Choosing N-representability conditions beyond P, Q and G: 7 electrons in 7 orbitals of the radical cation of silylamine with the three bonds at N each 8° out of plane

H₅NSi⁺, the radical cation of silylamine (SMILES N[SiH3]), with the three bonds at N each 8° out of plane. Bond lengths in Å: N–Si 1.71; N–H3, N–H4 1.01. We keep 7 electrons in 7 atom-centred combinations of ROHF/cc-pVDZ orbitals of the doublet, and freeze the other 18. They are 1 = sp(N→H3), 2 = s(H3), 3 = sp(N→H4), 4 = s(H4), 5 = sp(N→Si), 6 = sp(Si→N), 7 = p(N).

H = Σ h_pq E_pq + ½ Σ (pq|rs)(E_pq E_rs − δ_qr E_ps), where E_pq = a_p†a_q + b_p†b_q, and a and b annihilate up and down electrons. Our bounds are for this finite model, defined by these rounded integrals, with h_pq = h_qp, (pq|rs) = (qp|rs) = (rs|pq) and all others zero. Repulsion integrals under 12 were replaced by their mean field. All energies are in millihartree.
h11 = −4644, h22 = −3028, h33 = −4639, h44 = −3022, h55 = −4482, h66 = −2301, h77 = −4185, h12 = −388, h13 = −96, h14 = −135, h15 = −65, h16 = −148, h17 = −19, h23 = −135, h24 = −65, h25 = −127, h26 = −89, h27 = 2, h34 = −387, h35 = −66, h36 = −147, h37 = −19, h45 = −127, h46 = −89, h47 = 2, h56 = −475, h57 = −20, h67 = 8
(11|11) = 946, (11|22) = 537, (11|33) = 734, (11|44) = 401, (11|55) = 683, (11|66) = 308, (11|77) = 671, (22|22) = 799, (22|33) = 400, (22|44) = 280, (22|55) = 372, (22|66) = 226, (22|77) = 392, (33|33) = 944, (33|44) = 536, (33|55) = 681, (33|66) = 307, (33|77) = 669, (44|44) = 799, (44|55) = 372, (44|66) = 224, (44|77) = 391, (55|55) = 871, (55|66) = 391, (55|77) = 638, (66|66) = 410, (66|77) = 315, (77|77) = 650
(12|12) = 19, (13|13) = 68, (15|15) = 56, (17|17) = 68, (34|34) = 19, (35|35) = 55, (37|37) = 67, (56|56) = 22, (57|57) = 67
(11|13) = 31, (11|14) = 27, (11|15) = 24, (11|16) = 36, (11|34) = −25, (11|35) = −51, (11|36) = 27, (11|45) = 32, (11|56) = 12, (22|12) = 37, (22|13) = 22, (22|14) = 14, (22|15) = 14, (22|16) = 22, (22|23) = −18, (22|25) = −26, (22|35) = −32, (22|56) = 13, (33|12) = −25, (33|13) = 30, (33|15) = −52, (33|16) = 26, (33|23) = 27, (33|25) = 32, (33|35) = 25, (33|36) = 37, (33|56) = 12, (44|13) = 22, (44|14) = −18, (44|15) = −32, (44|23) = 14, (44|34) = 37, (44|35) = 14, (44|36) = 22, (44|45) = −26, (44|56) = 12, (55|12) = −25, (55|13) = −56, (55|14) = 26, (55|23) = 26, (55|25) = 38, (55|34) = −25, (55|45) = 39, (55|56) = 40, (66|13) = −23, (66|25) = 13, (66|45) = 13, (66|56) = 27, (77|14) = 15, (77|16) = 20, (77|23) = 15, (77|25) = 20, (77|36) = 20, (77|45) = 21, (77|56) = 20
(13|15) = −21, (13|35) = −22, (15|35) = −31, (17|37) = 29, (17|57) = 30, (37|57) = 30

How cheaply can we bound the energy E of the lowest doublet to within 0.7? The variational 2-RDM (two-electron reduced density matrix) lower bound, or bootstrap, is a semidefinite program. Its unknowns are the one- and two-body moments (expectation values), and it minimizes ⟨H⟩ under conditions that the true state meets. The moments that it finds, the minimizer, need not be those of any state. They can be taken real, and averaged over spin rotations. For an open shell, averaging over rotations makes the program smaller but the bound weaker. We start with the sum rules ⟨N⟩ = 7, ⟨E_pq N⟩ = 7⟨E_pq⟩ and ⟨S²⟩ = ¾, and with ⟨O†O⟩ ≥ 0 for every O that removes two electrons (the P condition), adds two (Q) or moves one (G). At each step we try further conditions, going on to larger ones, up to a limit, if none gains much. We shortlist them by their results, and from that list keep the cheapest that meets the target, or else the cheapest that gains at least three quarters as much as the best.

For orbital 1, say, α1 = a1†a1, β1 = b1†b1, α1′ = 1 − α1, n1 = E11, q1 = n1 − 1, S1 is its spin, and s1 projects on single occupation. A configuration lists the number of electrons in each orbital. The upper bound comes from a trial state, here the lowest doublet eigenvector, at −19358.05. Its main configurations, with their weights rounded down, are 1111201 16.9%, 1120201 12.4%, 2011201 12.3%, 1111111 9.0%, 1120111 8.2%, 2011111 8.1%. Numbers are computed in floating point unless they are called proved. Proved bounds are rounded outwards. Unproved energies and gains can be off by 1 in their last digit, as we round them so that they add up. Working uses the printed numbers, an expectation value given without working uses the unrounded moments, and a 0 may be a small number rounded.

Step 1. P, Q and G give −19369.17, which leaves a gap of 11.12. We show a few of the moments, rounded, in units of 10⁻⁴. We mostly pick ones that differ a lot from the trial state's, or that a test below depends on.
moment | meaning | trial state | minimizer
S1·S2 | spin correlation of sp(N→H3) and s(H3) | −3878 | −3985
S1·S7 | spin correlation of sp(N→H3) and p(N) | 296 | 423
S2·S7 | spin correlation of s(H3) and p(N) | −316 | −400
S3·S7 | spin correlation of sp(N→H4) and p(N) | 292 | 415
S4·S7 | spin correlation of s(H4) and p(N) | −311 | −390
E31 | an electron from sp(N→H3) to sp(N→H4) | −181 | −204
E51 | an electron from sp(N→H3) to sp(N→Si) | −102 | −119
Against the trial state, the minimizer changes the terms of H that move no electrons by −8.1. Among the others, it saves most on moving an electron from sp(N→H3) to sp(N→H4) (−1.3), then an electron from sp(N→H3) to sp(N→Si) (−0.7), then an electron from sp(N→H4) to sp(N→Si) (−0.7).

To find the numbered tests, we scan thousands of simple inequalities at the minimizer, and pick a few that it breaks, favouring short ones with a large estimated gain. For contrast, we sometimes add one that it meets.

Erdahl's T1 condition is ⟨O†O + OO†⟩ ≥ 0 for any sum O of products of three annihilators. The three-body terms cancel.
(1) This tests the spins and occupations of sp(N→H3), s(H3) and p(N) with the T1 operators u = a1a2b7 and v = b1a2a7, writing (u,v) for ⟨u†v + vu†⟩.
(u,u) = ⟨α1α2β7 + α1′α2′β7′⟩ = ⟨1 − α1 − α2 − β7 + α1α2 + α1β7 + α2β7⟩ = 10000 − 6563 − 3428 − 5003 + 6 + 3138 + 1849 = −1, which is already impossible
(v,v) = ⟨β1α2α7 + β1′α2′α7′⟩ = ⟨1 − β1 − α2 − α7 + β1α2 + β1α7 + α2α7⟩ = 10000 − 6563 − 3428 − 5003 + 2663 + 3138 + 1582 = 2389
(u,v) = ⟨−a1†b7†b1a7⟩ = 282
For O = 10u − v, (O,O) = 100(−1) + 2389 − 20(282) = −3351, which is impossible. The trial state gives 1095. Mixing in 3351/4446 ≈ 75% of the trial state would repair it, so alone it can close at most that much of the gap.

(2) The spin of sp(Si→N) can couple to sp(N→Si) only while that holds one electron, and S5·S6 is −¾ in a singlet and ¼ in a triplet. So S5·S6 ≥ −¾ s5.
⟨¾ s5 + S5·S6⟩ = ¾(3744) + (−2798) = 10, so it holds. The trial state gives 41.

T2 is like T1, but for products of a creator followed by two annihilators.
(3) This tests the spins and occupations of sp(N→H3), s(H3) and p(N) with the T2 operators u = a7†a1a2, v = b7†b1a2 and w = b7†a1b2.
(u,u) = ⟨α1α2α7′ + α1′α2′α7⟩ = ⟨α7 + α1α2 − α1α7 − α2α7⟩ = 5003 + 6 − 3420 − 1582 = 7
(v,v) = ⟨β1α2β7′ + β1′α2′β7⟩ = ⟨β7 + β1α2 − β1β7 − α2β7⟩ = 5003 + 2663 − 3420 − 1849 = 2397
(w,w) = ⟨α1β2β7′ + α1′β2′β7⟩ = ⟨β7 + α1β2 − α1β7 − β2β7⟩ = 5003 + 2663 − 3138 − 1582 = 2946
(u,v) = ⟨a1†b7†b1a7⟩ = −282
(u,w) = ⟨a2†b7†b2a7⟩ = 266
(v,w) = ⟨−a1†b2†b1a2⟩ = −2657
For O = 7u + 4v + 3w, (O,O) = 49(7) + 16(2397) + 9(2946) + 56(−282) + 42(266) + 24(−2657) = −3179, which is impossible. The trial state gives 941. So alone it can close at most 3179/4120 ≈ 77% of the gap.

T2′ extends T2 by letting each of its two squares add its own single annihilators, on any of the same orbitals, to O. Braces limit O to some orbitals. Three sets in braces give the orbitals for each of O's three factors. Doublet or quartet limits O to that spin. We can ask that a few orbitals have a positive reduced density matrix, with only the electron numbers and spins that the other orbitals can complete. Its higher moments are new unknowns, shared with any other condition on those orbitals.
A condition's cost is its number of Lagrange multipliers: one for an equation or inequality, and r(r + 1)/2 for each spin block with r rows, which makes 3724 for P, Q and G. Its least eigenvalue is that of its matrix at the current minimizer, in the moments' units, with a row for each distinct product of operators. Its gain is the rise in the bound when we add it and solve again. A density matrix has a row for each allowed state. Higher moments are chosen to make the least eigenvalue as large as possible, even where kept conditions share them.
To search for good orbitals for a type of condition, we estimate the gains of many choices, solve with up to three of the most promising, and list the best. Other candidates may just take the orbitals of a numbered test. In all we solve with 15 conditions, and list 7.
condition | cost | least eigenvalue | gain
(1) alone | 1 | – | 0.61
(3) alone | 1 | – | 0.46
(1) with any coefficients | 3 | −34 | 0.63
density matrix of {1,2,7} | 105 | −5.6 | 1.11
quartet T2 on {1,2,6,7} | 300 | −20 | 0.42
T2 on {7}†{2,4,6}{1,3,5,7} | 378 | −58 | 2.65
T2′ on {1,2,3}†{7}{1,2,6,7} | 541 | −72 | 1.31
We keep T2 on {7}†{2,4,6}{1,3,5,7}, and the gap falls to 8.47.

Step 2.
moment | meaning | trial state | minimizer
q7 | excess electrons in p(N) | −7 | 105
s7 | p(N) singly occupied | 9977 | 9830
S1·S2 | spin correlation of sp(N→H3) and s(H3) | −3878 | −3964
S2·S7 | spin correlation of s(H3) and p(N) | −316 | −375
E31 | an electron from sp(N→H3) to sp(N→H4) | −181 | −200

(4) This tests the amplitude for moving an electron from s(H3) to sp(Si→N) with the T1 operators u = a1a2a7 and v = a1a6a7.
(u,u) = ⟨α1α2α7 + α1′α2′α7′⟩ = ⟨1 − α1 − α2 − α7 + α1α2 + α1α7 + α2α7⟩ = 10000 − 6555 − 3422 − 5053 + 7 + 3410 + 1612 = −1, which is already impossible
(v,v) = ⟨α1α6α7 + α1′α6′α7′⟩ = ⟨1 − α1 − α6 − α7 + α1α6 + α1α7 + α6α7⟩ = 10000 − 6555 − 2192 − 5053 + 1478 + 3410 + 1011 = 2099
(u,v) = ⟨−a6†a2 + a6†a2α1 + a6†a2α7⟩ = −133 + (−36) + 13 = −156
For O = 14u + v, (O,O) = 196(−1) + 2099 + 28(−156) = −2465, which is impossible. The trial state gives 1388. So alone it can close at most 2465/3853 ≈ 64% of the gap.

We solve with 36 conditions, and list 12. From a long list like this one we also drop some at random, but never the best of all.
condition | cost | least eigenvalue | gain
(4) alone | 1 | – | 0.16
density matrix of {1,2,7} | 105 | −2.2 | 0.48
quartet T2 on {3,4,6}†{3,6,7}{4,6,7} | 171 | −12 | 0.09
quartet T2 on {1,2,6,7} | 300 | −15 | 0.14
T2′ on {3,4,5}†{1,2}{1,5} | 541 | −18 | 0.15
T1 on {1,3,5,6,7} | 875 | −33 | 0.77
density matrix of {3,4,5,6} | 943 | −0.75 | 1.09
quartet T2 on {1,2,5,6,7} | 1275 | −26 | 0.43
quartet T2 on {1,2,3,4,6}†{1,3,4,7}{2,3,4,7} | 1275 | −18 | 0.47
T1 on {1,2,3,4,5,7} | 2695 | −32 | 2.90
T2′ on {3,4,5,6,7}†{3,4}{3,4,5,7} | 2810 | −63 | 0.75
T2′ on {1,2,3,4} | 2928 | −23 | 0.56
We keep T1 on {1,2,3,4,5,7}, and the gap falls to 5.57.

Step 3. The unit is now 10⁻⁵.
moment | meaning | trial state | minimizer
q7 | excess electrons in p(N) | −70 | 631
s7 | p(N) singly occupied | 99767 | 98895
S5·S6 | spin correlation of sp(N→Si) and sp(Si→N) | −27056 | −27517
S5·S7 | spin correlation of sp(N→Si) and p(N) | 2088 | 2474
E51 | an electron from sp(N→H3) to sp(N→Si) | −1025 | −894

(5) X = α5 + α6 + α7 − 1 takes integer values, so X(X − 1) ≥ 0.
⟨½X(X − 1)⟩ = ⟨1 − α5 − α6 − α7 + α5α6 + α5α7 + α6α7⟩ = 100000 − 78070 − 21924 − 50315 + 322 + 39993 + 10035 = 41, so it holds. The trial state gives 117.

(6) This tests the amplitude for moving an electron from s(H3) to sp(Si→N) with the T1 operators u = a5a6b7, v = a2a5b7, w = a4a5b7 and x = b5a6a7.
(u,u) = ⟨α5α6β7 + α5′α6′β7′⟩ = ⟨1 − α5 − α6 − β7 + α5α6 + α5β7 + α6β7⟩ = 270
(v,v) = ⟨α2α5β7 + α2′α5′β7′⟩ = ⟨1 − α2 − α5 − β7 + α2α5 + α2β7 + α5β7⟩ = 21191
(w,w) = ⟨α4α5β7 + α4′α5′β7′⟩ = ⟨1 − α4 − α5 − β7 + α4α5 + α4β7 + α5β7⟩ = 21102
(x,x) = ⟨β5α6α7 + β5′α6′α7′⟩ = ⟨1 − β5 − α6 − α7 + β5α6 + β5α7 + α6α7⟩ = 16735
(u,v) = ⟨a6†a2 − a6†a2α5 − a6†a2β7⟩ = −1558
(u,w) = ⟨a6†a4 − a6†a4α5 − a6†a4β7⟩ = −1508
(u,x) = ⟨−a5†b7†b5a7⟩ = 1649
(v,w) = ⟨−a4†a2 + a4†a2α5 + a4†a2β7⟩ = 469
(v,x) = 0
(w,x) = 0
For O = 12u + v + w − x, (O,O) = 144(270) + 21191 + 21102 + 16735 + 24(−1558) + 24(−1508) − 24(1649) + 2(469) − 2(0) − 2(0) = −14314, which is impossible. The trial state gives 13209. So alone it can close at most 14314/27523 ≈ 52% of the gap.

Three-positivity is ⟨O†O⟩ ≥ 0 for every O with terms of degree one and three, with the three-body moments as new unknowns.
We solve with 14 conditions, and list 9.
condition | cost | least eigenvalue | gain
(6) alone | 1 | – | 0.08
(6) with any coefficients | 10 | −108 | 0.10
density matrix of {3,4,5,6} | 943 | −4.8 | 0.70
three-positivity on {3,4,7} | 1094 | −70 | 0.06
T2′ on {3,4,5,6} | 2928 | −189 | 0.28
T2 on {1,2,4,5,6}†{1,2,5,6}{1,2,5,6} | 3705 | −197 | 0.33
all of T1 | 6958 | −320 | 3.06
T2 on {1,2,3,4,5,6,7}†{3,4,5,6}{3,4,5,6} | 7231 | −202 | 0.66
T2′ on {1,2,5,6}†{1,2,4}{1,2,3,4,5,6} | 8436 | −218 | 0.59
We keep all of T1, and the gap falls to 2.51.

Step 4. The unit is now 10⁻⁴.
moment | meaning | trial state | minimizer
q7 | excess electrons in p(N) | −7 | 30
s5 | sp(N→Si) singly occupied | 3662 | 3704
s7 | p(N) singly occupied | 9977 | 9938
E31 | an electron from sp(N→H3) to sp(N→H4) | −181 | −168
E51 | an electron from sp(N→H3) to sp(N→Si) | −102 | −96
Against the trial state, the minimizer changes the terms of H that move no electrons by −1.77. Among the others, it saves most on moving an electron from sp(N→H3) to sp(N→H4) (−1.03), then an electron from sp(N→H3) to sp(N→Si) (−0.77), then an electron from sp(N→H4) to sp(N→Si) (−0.76).

We solve with 9 conditions, and list 8.
condition | cost | least eigenvalue | gain
density matrices of {3,4,5,7} and {3,4,6,7} | 1886 | −0.08 | 0.04
three-positivity on {3,4,6,7} | 5732 | −1.6 | 0.01
quartet T2 on {1,2,3,4,5,6}†{1,3,4,5,6,7}{2,3,4,5,6,7} | 8001 | −12 | 0.26
T2 on {1,2,3,4}†{1,2,3,4}{2,3,4,5,6} | 9346 | −3.7 | 0.07
T2′ on {1,2,3,4,5,6,7}†{2,3,4,6}{1,2,3,4,6} | 19138 | −12 | 0.41
three-positivity on {1,2,4,6,7} | 21330 | −7.3 | 0.28
T2 on {1,2,3,4,5,6}†{1,2,3,4}{1,2,3,4,5,6} | 22098 | −12 | 0.41
T2′ on {1,2,3,4,5,6}†{1,2,3,4,5,7}{1,2,3,4,5,6,7} | 53754 | −20 | 1.08
We keep T2′ on {1,2,3,4,5,6}†{1,2,3,4,5,7}{1,2,3,4,5,6,7}, and the gap falls to 1.43.

We stop here, as the conditions have grown too costly.

These four additions cost 63785, and fall short of the target. Leaving out each addition in turn would lose 0.00, 0.00, 0.25 and 1.08. For comparison, P, Q and G would leave 2.51 with all of T1 at a cost of 6958, or 0.17 with all of T2′ at a cost of 74781.

For the member of the multiplet with Sz = S, which S₊ annihilates, instead of the average over rotations, P, Q and G alone would cost 10675 and leave an energy gap of 4.76.

For the conditions that we kept, the Lagrange multipliers write H as a constant plus terms with nonnegative expectation values (a sum-of-squares certificate, too long to print). Rounding them and the trial state, checking in exact arithmetic and rounding the result outwards proves −19359.48 ≤ E ≤ −19358.04.
Evaluating the certificate in the trial state shows where the remaining gap is, rounded so as to add up: 0.01 in P, 0.01 in Q, 0.34 in G, 0.28 in all of T1 and 0.79 in T2′ on {1,2,3,4,5,6}†{1,2,3,4,5,7}{1,2,3,4,5,6,7}. The other conditions have under 0.01 each.